Sum-rule bounds on the Van Vleck susceptibility of isodiazene

Isodiazene, H₂NN, is planar (yz), with N–N′ in that order along the twofold axis z. It has N–H = 1.06 Å, N–N′ = 1.21 Å and ∠HNN′ = 125°. Ĥ is the Coulomb Hamiltonian of 10 electrons (6 more are frozen) in 10 orbitals: 4a₁² 1b₂² 5a₁² 1b₁² 2b₂² of Hartree–Fock (RHF) in aug-cc-pVDZ, and the 5 virtual combinations spanning their coupled response to a magnetic field along x. Its rounded integrals define a finite-basis problem, not the continuum one. Energies are in Eh, with totals counted from E(RHF) = −109.986 Eh. The Fock levels are 4a₁ −0.947 (52% on N), 1b₂ −0.740 (57% on N), 5a₁ −0.587 (83% on N′), 1b₁ −0.546 (74% on N), 2b₂ −0.357 (82% on N′), v₁ 0.316, v₂ 0.668, v₃ 0.765, v₄ 0.942 and v₅ 1.127. Percentages are uncertified weights of orbitals on sets of like atoms and, below, of vectors in excitations i → a of the RHF determinant (only the largest are listed).

ψ is the lowest of 5048 ¹A₁ states (in C₂v). An excited state n, at ω above it, has strength s = |⟨n|L_x|ψ⟩|², with the electrons' angular momentum taken about the centre of nuclear charge. Bound ξ_xx = ½Σs/ω in atomic units, from the sums m_k = Σsωᵏ, which are expectation values in ψ, and a sharp floor under ω. Bounds are rounded outwards. Widths are taken from the printed bounds; other table entries, intermediate steps and diagnostics use unrounded values.

L_x takes ψ into 4948 excited ¹B₂ states, as 42% 2b₂ → v₁, 20% 1b₂ → v₃ and 13% 1b₂ → v₁. The lowest (97% 2b₂ → v₁) has ω ≥ Δ = 0.371. Both ψ and Δ come from an untimed diagonalization, and are then verified. The sums are m₀ = 8.90866, m₁ = 6.69377, m₂ = 6.46358 and m₃ = 7.38255. Putting every ω at Δ gives Unsöld's ξ_xx ≤ ½m₀/Δ = 4.4543/0.371 ≈ 12.1. The mean is a₁ = m₁/m₀ = 0.75138, so by convexity ξ_xx ≥ 4.4543/0.75138 ≈ 5.92. With the variance b₁² = m₂/m₀ − a₁² ≈ 0.16097, the worst case is a 2×2 matrix with elements a₁, b₁ and a* that has one level at Δ. That needs a* = 0.371 + 0.16097/(0.75138 − 0.371) ≈ 0.7942, so ξ_xx ≤ 4.4543/(0.75138 − 0.16097/0.7942) ≈ 8.12. From m₃ the true element is a₂ ≈ 1.010, and 4.4543/(0.75138 − 0.16097/1.010) ≈ 7.52 is a lower bound again. In general the sums through m_2k fix k Lanczos steps, and ξ_xx = ½m₀/(a₁ − b₁²/(a₂ − b₂²/…)). As the derivatives of 1/ω alternate in sign, this is too low when cut off after a_k (Gauss), and too high when closed by the a* that puts a pole at Δ (Radau):
k | a_k | b_k | a* | ξ_xx ≥ | ≤ | width/middle
1 | 0.7514 | 0.4012 | 0.7942 | 5.92 | 8.12 | 31%
2 | 1.010 | 0.4404 | 1.269 | 7.52 | 7.91 | 5.1%
3 | 1.807 | 0.8582 | 1.740 | 7.772 | 7.866 | 1.2%
4 | 2.232 | 1.000 | 2.404 | 7.839 | 7.860 | 0.27%
5 | 3.105 | 1.190 | 2.391 | 7.8541 | 7.8588 | 0.060%
6 | 3.453 | 1.583 | 2.731 | 7.8570 | 7.8584 | 0.018%

The 6 steps take 150 ms. At k = 2, Gauss puts the rounded strengths 5.821 at 0.459 and 3.088 at 1.302, and Radau 4.212 at 0.371, 3.988 at 0.990 and 0.708 at 1.670. The uncertified spectrum's main lines are 4.00 at 0.371 (97% 2b₂ → v₁), 1.49 at 0.747 (94% 1b₂ → v₁) and 0.954 at 0.933 (84% 5a₁ → v₂). Radau's pole at Δ gives 72% of its bound, and the real level 69% of ξ_xx. The upper side has 12% of the unrounded slack.

For comparison, coupled Hartree–Fock with all electrons and all of aug-cc-pVDZ gives ξ_xx = 8.26 (uncertified).